The magnetization curve of the spin-½ Heisenberg double comb

Each cell n ∈ ℤ has spins aₙ, bₙ and cₙ of length ½ (ħ = 1), and

H = H₀ − h Sᶻ_total, with H₀ = Σₙ [bₙ·bₙ₊₁ + aₙ·bₙ + bₙ·cₙ].

Bound M, the ground state's Sᶻ per cell, for h ≥ 0.

Bounds on energies, M and h are rounded outwards (lower ones down, upper ones up). Widths come from the printed bounds.

Let e(h) be the ground-state energy per cell. At h = 0.75, the translates of

K = 0.5 b₁·b₂ + 0.5 b₂·b₃ + 0.7 a₂·b₂ + 0.3 a₃·b₃ + 0.3 b₁·c₁ + 0.7 b₂·c₂ − 0.5 aᶻ₂ − 0.25 aᶻ₃ − 0.1 bᶻ₁ − 0.55 bᶻ₂ − 0.1 bᶻ₃ − 0.3 cᶻ₁ − 0.45 cᶻ₂

add up to H. The lowest sectors of K begin at −1.131 for total Sᶻ = −½ (35 states), −1.497 for ½ (35), −1.5211 for 3/2 (21) and −1.411 for 5/2 (7). So e(0.75) ≥ −1.522.

Below, L ≤ e comes in the same way from clusters of up to ten spins, with the best added operator that cancels between translates. These are separate certificates, which are not printed, and L(0.75) = −1.461 improves on the bound from K. A matrix-product state with ⟨H₀⟩ ≤ ε and magnetization m (both rounded safely) gives e ≤ U = ε − hm, rounded up. Reversing all spins shows that M ≥ 0 for h > 0. A ground state at h is a trial state at h′, so (h′ − h)M ≤ U(h) − L(h′), and the best h′ on each side gives the last column. A cluster certificate proves M = 1.5 for h > 3.187.

h | ε | m | U | L | proved M
0 | −1.1342 | 0 | −1.1342 | −1.148 | within ±0.28
0.25 | −1.0698 | 0.5 | −1.1948 | −1.2025 | 0.18 to 0.53
0.5 | −1.0698 | 0.5 | −1.3198 | −1.3269 | 0.469 to 0.565
0.75 | −0.9928 | 0.6069 | −1.4479 | −1.461 | 0.49 to 0.83
1 | −0.822 | 0.8059 | −1.6279 | −1.654 | 0.66 to 1.00
1.25 | −0.7038 | 0.9119 | −1.8436 | −1.882 | 0.76 to 1.05
1.5 | −0.613 | 0.9784 | −2.0806 | −2.124 | 0.85 to 1.09
1.75 | −0.533 | 1.0277 | −2.3314 | −2.376 | 0.90 to 1.14
2 | −0.4477 | 1.0732 | −2.5941 | −2.63 | 0.94 to 1.18
2.25 | −0.3485 | 1.1199 | −2.8682 | −2.898 | 0.99 to 1.24
2.5 | −0.2264 | 1.1713 | −3.1546 | −3.182 | 1.04 to 1.29
2.75 | −0.0647 | 1.2327 | −3.4546 | −3.486 | 1.11 to 1.35
3 | 0.1835 | 1.3188 | −3.7729 | −3.798 | 1.18 to 1.41
3.25 | 0.75 | 1.5 | −4.125 | −4.125 | 1.5

The trial states stay at m ≈ 1/2 (1/3 of saturation) from h = 0.25 to 0.5, but with U − L up to 0.0077 there, M is held only loosely. The trial state at h = 0.25 has, averaged over n, ⟨aᶻₙ⟩ = 0.288, ⟨bᶻₙ⟩ = −0.075, ⟨cᶻₙ⟩ = 0.288, ⟨bₙ·bₙ₊₁⟩ = −0.176, ⟨aₙ·bₙ⟩ = −0.447 and ⟨bₙ·cₙ⟩ = −0.447.

At h = 0.5, the rows 0.25 and 0.75 give (−1.2025 + 1.3198)/0.25 ≤ M ≤ (−1.3198 + 1.461)/0.25. That interval depends on the cluster (a run of sites in the order a₁, b₁, c₁, a₂, …) as follows. The row b₁…b₃ beats the −1.522 of K on the same cluster, because K has only simple weights and no other added operator.

best of up to three clusters of each length, by the sum of both L | L(0.25) | L(0.75) | M(0.5) | width, as a part of saturation | time
b₁…b₂ | −1.62 | −1.663 | 0 to 1.38 | 92% | 0.08 s
a₁…b₂ | −1.317 | −1.629 | 0.01 to 1.24 | 82% | 0.1 s
a₁…c₂ | −1.301 | −1.594 | 0.07 to 1.10 | 69% | 0.1 s
b₁…b₃ | −1.224 | −1.507 | 0.38 to 0.75 | 25% | 0.3 s
a₁…b₃ | −1.213 | −1.47 | 0.42 to 0.61 | 13% | 0.7 s
b₁…a₄ | −1.207 | −1.464 | 0.45 to 0.58 | 8.7% | 2 s
first table (up to 10 spins) | −1.2025 | −1.461 | 0.469 to 0.565 | 6.4% | 17 s

The rounded table can't prove an exactly flat plateau, but it limits how wide one can be. A state of magnetization M has ⟨H₀⟩ ≥ L + hM for every row of the first table. To be a ground state it must lie at or below every trial energy, which is possible only between the fields listed here for chosen values of M.

M | ⟨H₀⟩ ≥ | lowest h | highest h
0 | −1.148 | 0 | (−1.0698 + 1.148)/0.5 ≤ 0.16
1/2 | −1.0769 | (−1.0769 + 1.1342)/0.5 ≥ 0.11 | (−0.9928 + 1.0769)/(0.6069 − 0.5) ≤ 0.79
1 | −0.624 | (−0.624 + 0.822)/(1 − 0.8059) ≥ 1.02 | (−0.3485 + 0.624)/(1.1199 − 1) ≤ 2.30